Three qubits on a triangle with antisymmetric exchange, and one mode with tilted coupling

With Pauli matrices X, Y, Z and an untruncated oscillator a, in units of a's quantum,
H = Z₁ + Z₂ + Z₃ + 0.5(X₁Z₂ − Z₁X₂ − X₁Z₃ + Z₁X₃ + X₂Z₃ − Z₂X₃) + a†a + (0.5(X₁ − X₂ + X₃) + 0.25(Z₁ − Z₂ + Z₃))(a + a†).
Bound the ground energy E from below, by sums of squares and by constraints on the ground state's moments.

Bounds are rounded outwards (lower ones down, upper ones up). Gaps and percentages come from the printed numbers.

H is real. A Ritz state with up to 16 quanta gives E ≤ −4.21848041, which is S ≈ 1.22 below the uncoupled level at −3.000. Dropping the square A†A with A = 0.5(X₁ − X₂ + X₃) + 0.25(Z₁ − Z₂ + Z₃) + a leaves −0.9375 + Z₁ + Z₂ + Z₃ + 0.5(X₁X₂ − X₁X₃ + X₂X₃) + 0.75(X₁Z₂ − X₁Z₃ + X₂Z₃) − 0.25(Z₁X₂ − Z₁X₃ + Z₂X₃) + 0.125(Z₁Z₂ − Z₁Z₃ + Z₂Z₃), so E ≥ −4.4525, a gap of 0.19 S.

Any other squares A†A may be dropped too, if what remains acts on the qubits alone. Letting A combine a, a† and qubit operators of the same symmetry gives −4.2268, closing 96% of that gap. Further terms in A, the best pair first, with the runners-up in brackets:
X₁a and X₁a†: −4.2204, 99% closed (in their place, the pair with X₃a would reach about −4.2215 and that with X₂X₃a −4.2220).
iY₁X₃a and iY₁X₃a†: −4.21906, 99.8% closed (in their place, the pair with Z₁X₃a would reach about −4.21906 and that with X₃a −4.21932).

Allowing every A that is linear in the oscillator is the same as minimizing ⟨H⟩ over moments of degree 2 with all ⟨A†A⟩ ≥ 0, and gives −4.21848089. An eigenstate also has ⟨[H, O]⟩ = 0.
A ground state has ⟨O†[H, O]⟩ ≥ 0 as well, since O cannot lower its energy. One case limits the fourth moment:
O = a²: ⟨X₁a†²a − X₂a†²a + X₃a†²a + 0.5(Z₁a†²a − Z₂a†²a + Z₃a†²a) + 2a†²a²⟩ ≤ 0.

In the table O runs over the products whose commutator fits the degree, and ⟨Oᵢ†[H, Oⱼ]⟩ is a positive matrix. A row keeps the bound from a subset of its constraints if that came out higher.
constraints | moments | lower bound | gap/S | time
degree 2: squares | 199 | −4.21848089 | 3.9e-7 | 40 ms
and [H, O] | 199 | −4.21848044 | 2.5e-8 | 50 ms
and O†[H, O] | 199 | −4.21848044 | 2.5e-8 | 0.3 s
degree 4: squares alone | 491 | −4.21848089 | 3.9e-7 | 0.2 s
and O†[H, O] for O = a² | 491 | −4.21848088 | 3.9e-7 | 0.4 s
and [H, O] | 491 | −4.21848044 | 2.5e-8 | 0.4 s
and O†[H, O] | 491 | −4.21848044* | 2.5e-8 | 10 s
*Proved, but the solver was too inaccurate to tell whether these constraints give more.
Squares of degree 4 alone gain nothing, as their quartic terms cannot cancel. The solver's residuals are bounded with the ground state's ‖aᵏψ‖ ≤ 2.25ᵏ, which follows from taking those powers for O. Maximizing ⟨H⟩ under the last row's constraints gives E ≤ −4.2150 with no trial state.

With ⟨H⟩ held below the Ritz bound, the sixth row encloses these moments of the equal mixture of ground states:
moment | first row's optimum (uncertified) | proved
⟨Z₁⟩ | −0.500 | [−0.5005, −0.5004]
⟨Z₂⟩ | −0.092 | [−0.0920, −0.0919]
⟨Z₃⟩ | −0.902 | [−0.9022, −0.9021]
⟨X₁Z₂⟩ | 0.043 | [0.0434, 0.0435]
⟨Z₁X₂⟩ | −0.476 | [−0.4761, −0.4760]
⟨X₁Z₃⟩ | 0.767 | [0.7671, 0.7672]
⟨Z₁X₃⟩ | 0.147 | [0.1474, 0.1475]
⟨X₂Z₃⟩ | −0.898 | [−0.8980, −0.8979]
⟨Z₂X₃⟩ | 0.141 | [0.1405, 0.1406]